Bounds on the charge gap of [5]dendralene in the Hubbard model

The molecule is C₁₀H₁₂, with the SMILES C=CC(=C)C(=C)C(=C)C=C. Its 10 carbons, numbered in that order, have one π orbital each, and the nine bonds are 1–2–3–4, 5–6, 7–8, 9–10, 3–5, 5–7 and 7–9. The Hamiltonian is H = −t Σ hᵢⱼ + U Σ nᵢ↑nᵢ↓, where hᵢⱼ = Σσ (c†ᵢσ cⱼσ + h.c.) hops along a bond. Here t = 1 and U = 4, so energies are in units of t.

E(N) is the lowest energy of this finite lattice model with N π electrons and any spin. We bound Δ = E(11) + E(9) − 2E(10), the model's ionization energy less its electron affinity.

Bounds are rounded outwards (lower ones down, upper ones up). Differences and percentages come from the printed numbers.

The Hückel levels are ±2.189, ±1.618, ±1, ±0.618 and ±0.457, so 10 free electrons close a shell below a gap of 0.914. Atom by atom, the frontier orbitals are (0.26, 0.12, −0.21, −0.45, 0.24, 0.53, −0.21, −0.45, 0.12, 0.26) at −0.457 and (0.26, −0.12, −0.21, 0.45, −0.24, 0.53, −0.21, 0.45, −0.12, 0.26) at 0.457. The graph is bipartite, so particle–hole symmetry gives E(11) = E(9) + 4.

energy | N = 9 | N = 10 | N = 11 | second difference
free electrons | −11.307 | −11.764 | −11.307 | 0.914
least interaction energy | 0 | 0 | 4 | 4
best determinant found (upper bounds) | −4.988 | −4.166 | −0.988 | 2.356
Lanczos vector (upper bounds) | −6.254 | −5.304 | −2.254 | 2.100

The Lanczos vectors have spins 1/2, 0 and 1/2. To prove Δ > 0, lower bounds on E(9) and E(11) must add up to more than 2×(−5.304) = −10.608. For each N we minimize ⟨H⟩ over moments for which ⟨A†B⟩ is a positive semidefinite matrix and ⟨A†(Σnᵢ − N)⟩ = 0, averaging over the symmetry (1↔10, 2↔9, 3↔7, 4↔8), and verify the dual solution in interval arithmetic. For N = 9 and 11 every multiplet has a member with total Sᶻ = ½, so that is fixed too. Rung 0 draws A and B from 1, cᵢσ, nᵢ, nᵢ↑nᵢ↓, cᵢ↑cᵢ↓ and the spins Sᵢ, and each later rung adds a family, all together with adjoints, spin-rotated images and i ↔ j.

rung | added | most moments | seconds | E(9) ≥ | E(10) ≥ | E(11) ≥ | Δ ≥ | Δ ≤
0 | – | 331 | 0.3 | −11.307 | −11.764 | −7.307 | −8.006 | 15.020
1 | nᵢ↓cᵢ↑ on the 10 atoms | 473 | 0.5 | −7.264 | −5.996 | −3.264 | 0.080 | 3.484
2 | Sᶻᵢcⱼ↑ + S⁻ᵢcⱼ↓ on the 9 bonds | 919 | 1.8 | −6.717 | −5.574 | −2.717 | 1.174 | 2.640
3 | Sᶻᵢcₖ↑ + S⁻ᵢcₖ↓ on the 11 pairs i, k two bonds apart | 1846 | 11 | −6.592 | −5.399 | −2.592 | 1.424 | 2.290
4 | c†ᵢσ cⱼσ′ and cᵢσ cⱼσ′ on the 9 bonds | 2384 | 20 | −6.580 | −5.398 | −2.580 | 1.448 | 2.288
5 | c†ⱼ↓cᵢ↑cᵢ↓ on the 9 bonds | 3234 | 51 | −6.501 | −5.386 | −2.501 | 1.606 | 2.264
6 | nᵢcⱼ↑ on the 9 bonds | 4296 | 114 | −6.429 | −5.363 | −2.429 | 1.750 | 2.218

Rung 1 is the first to prove Δ > 0. By the last, 10 electrons are favoured over both 9 and 11 for every chemical potential between −5.304 + 6.429 = 1.125 and −2.429 + 5.304 = 2.875. From rung 2 on, the interaction provably widens the free gap of 0.914. Rung 3 shows that the determinants' 2.356 is too high. The last brackets on the three energies are 0.175, 0.059 and 0.175 wide, which makes that on Δ 0.468 wide, or 22% of the trial states' |Δ|.

Rung 4 gives these bounds when it is told less about the sector.

rung 4 with | E(9) ≥ | E(10) ≥ | E(11) ≥ | Δ ≥ | Δ ≤
no condition on Sᶻ | −6.618 | −5.398 | −2.618 | 1.372 | 2.288
only ⟨Σnᵢ⟩ = N | −6.619 | −5.398 | −2.619 | 1.370 | 2.288

These are some of the last rung's uncertified moments, with the symmetry-averaged trial states' in brackets.

moment | N = 9 | N = 10 | N = 11
⟨n₁⟩ | 0.938 (0.953) | 1.000 (1.000) | 1.062 (1.047)
⟨n₂⟩ | 0.929 (0.955) | 1.000 (1.000) | 1.071 (1.045)
⟨n₃⟩ | 0.865 (0.869) | 1.000 (1.000) | 1.135 (1.131)
⟨n₄⟩ | 0.900 (0.891) | 1.000 (1.000) | 1.101 (1.109)
⟨n₅⟩ | 0.846 (0.811) | 1.000 (1.000) | 1.154 (1.188)
⟨n₆⟩ | 0.890 (0.851) | 1.000 (1.000) | 1.110 (1.149)
Σ⟨nᵢ↑nᵢ↓⟩ | 0.655 (0.691) | 0.900 (0.907) | 1.655 (1.692)

For other values of U rung 4 gives:

U | E(9) | E(10) | E(11) | Δ ≥ | trial Δ | Δ ≤
1 | [−9.565, −9.514] | [−9.525, −9.509] | [−8.565, −8.514] | 0.888 | 0.990 | 1.022
2 | [−8.264, −8.115] | [−7.774, −7.724] | [−6.264, −6.115] | 0.920 | 1.218 | 1.318
8 | [−4.988, −4.531] | [−3.116, −3.044] | [3.012, 3.469] | 4.112 | 5.026 | 5.170
16 | [−3.900, −3.410] | [−1.614, −1.587] | [12.100, 12.590] | 11.374 | 12.354 | 12.408